Four strictly correlated electrons in a dot of 15 squares

In the continuous plane, the density ρ is constant on unit squares, listed with their lowest corners: A (2,0) 0.1, B (1,1) 0.35, C (2,1) 0.35, D (3,1) 0.35, E (0,2) 0.4, F (1,2) 0.4, G (2,2) 0.4, H (3,2) 0.4, J (0,3) 0.1, K (1,3) 0.1, L (2,3) 0.1, M (3,3) 0.1, P (0,4) 0.3, Q (1,4) 0.3, R (2,4) 0.25. Pairs at distance d repel with w = 1/√(d² + 1). V is the least mean repulsion of any plan, a joint distribution of the 4 positions with density ρ.

Bounds on V are rounded outwards (lower ones down, upper ones up), and the constant κ is rounded up. Gaps come from the printed numbers.

With ∫rρ = (8.1, 10.85) and ∫r²ρ ≈ 55.87, the mean d² of a pair is at most (2/3)(55.87 − 183.33/4) ≈ 6.69, which would need a fixed centre of mass. As w is falling and convex in d², V ≥ 2.163.

A plan on cell centres becomes a continuous one, with the same distances, when all particles slide together across their cells. This one gives V ≤ 2.481:
probability | cells | d² | repulsion, rounded
0.1 | AEGR | 8, 4, 16, 4, 8, 4 | 0.3333 + 0.4472 + 0.2425 + 0.4472 + 0.3333 + 0.4472 = 2.2507
0.05 | BDGQ | 4, 2, 9, 2, 13, 5 | 0.4472 + 0.5774 + 0.3162 + 0.5774 + 0.2673 + 0.4082 = 2.5937
0.05 | BDJL | 4, 5, 5, 13, 5, 4 | 0.4472 + 0.4082 + 0.4082 + 0.2673 + 0.4082 + 0.4472 = 2.3863
0.05 | BDLP | 4, 5, 10, 5, 18, 5 | 0.4472 + 0.4082 + 0.3015 + 0.4082 + 0.2294 + 0.4082 = 2.2027
0.15 | BFHQ | 1, 5, 9, 4, 4, 8 | 0.7071 + 0.4082 + 0.3162 + 0.4472 + 0.4472 + 0.3333 = 2.6592
0.05 | BGJR | 2, 5, 10, 5, 4, 5 | 0.5774 + 0.4082 + 0.3015 + 0.4082 + 0.4472 + 0.4082 = 2.5507
0.1 | CEHK | 5, 2, 5, 9, 2, 5 | 0.4082 + 0.5774 + 0.4082 + 0.3162 + 0.5774 + 0.4082 = 2.6956
0.15 | CFHP | 2, 2, 13, 4, 5, 13 | 0.5774 + 0.5774 + 0.2673 + 0.4472 + 0.4082 + 0.2673 = 2.5448
0.1 | CFMP | 2, 5, 13, 5, 5, 10 | 0.5774 + 0.4082 + 0.2673 + 0.4082 + 0.4082 + 0.3015 = 2.3708
0.1 | DEGQ | 10, 2, 13, 4, 5, 5 | 0.3015 + 0.5774 + 0.2673 + 0.4472 + 0.4082 + 0.4082 = 2.4098
0.1 | DEGR | 10, 2, 10, 4, 8, 4 | 0.3015 + 0.5774 + 0.3015 + 0.4472 + 0.3333 + 0.4472 = 2.4081

For a lower bound, take any plan and round each coordinate up or down at random, independently and without bias, to a mesh of spacing h. That adds a variance of h²/6 on average, so if w″ ≤ κ the repulsion rises by at most κh²/6 for each pair and axis, or 2κh² in all. Here w″ peaks at d² = 1.5, and κ = 0.203 suffices. Whatever the plan, each cell's weight goes equally to its corners, giving node occupations m. So for any potential u on the nodes, the rounded plan costs at least the mesh bound, Σmu + min(repulsion − Σu), minimized over all their configurations. For h = 1, with an optimal u rounded:
y = 0, x = 2, 3: m = 0.025, 0.025; u = 0.084, 0.053
y = 1, x = 1, 2, 3, 4: m = 0.0875, 0.2, 0.2, 0.0875; u = 0.255, 0.406, 0.345, 0.156
y = 2, x = 0, 1, 2, 3, 4: m = 0.1, 0.2875, 0.375, 0.375, 0.1875; u = 0.222, 0.529, 0.771, 0.681, 0.288
y = 3, x = 0, 1, 2, 3, 4: m = 0.125, 0.25, 0.25, 0.25, 0.125; u = 0.251, 0.594, 0.75, 0.632, 0.317
y = 4, x = 0, 1, 2, 3, 4: m = 0.1, 0.2, 0.1875, 0.1125, 0.025; u = 0.159, 0.375, 0.464, 0.344, 0.129
y = 5, x = 0, 1, 2, 3: m = 0.075, 0.15, 0.1375, 0.0625; u = 0, 0.12, 0.159, 0.092
Rounded down, Σmu is 1.7928 and the minimum is 0.5054, with particles at (3, 1), (1, 2), (3, 3) and (1, 4).

Finer meshes, with upper bounds from sliding plans across cells of side h (the best of which stands for V in gap/V), give
h | nodes | mesh bound | 2κh², rounded up | V ≥ | V ≤ | gap/V | time
1 | 25 | 2.298 | 0.406 | 1.892 | 2.481 | 25% | 0.07 s
1/2 | 79 | 2.356 | 0.102 | 2.254 | 2.401 | 6.1% | 1 s

Averages over the finest plan (uncertified):
one electron in | the others' centre | nearest neighbour
A, around (2.5, 0.5) | (2.0, 3.1) | 1.9
B, around (1.5, 1.5) | (2.2, 3.1) | 1.7
C, around (2.5, 1.5) | (1.8, 3.2) | 1.6
D, around (3.5, 1.5) | (1.6, 3.1) | 1.7
E, around (0.5, 2.5) | (2.5, 2.8) | 1.9
F, around (1.5, 2.5) | (2.2, 2.8) | 1.6
G, around (2.5, 2.5) | (1.9, 2.7) | 1.6
H, around (3.5, 2.5) | (1.5, 2.8) | 1.8
J, around (0.5, 3.5) | (2.6, 2.5) | 2.0
K, around (1.5, 3.5) | (2.2, 2.5) | 1.9
L, around (2.5, 3.5) | (1.8, 2.4) | 1.9
M, around (3.5, 3.5) | (1.6, 2.6) | 1.9
P, around (0.5, 4.5) | (2.4, 2.2) | 2.3
Q, around (1.5, 4.5) | (2.2, 2.1) | 2.2
R, around (2.5, 4.5) | (1.9, 2.1) | 2.3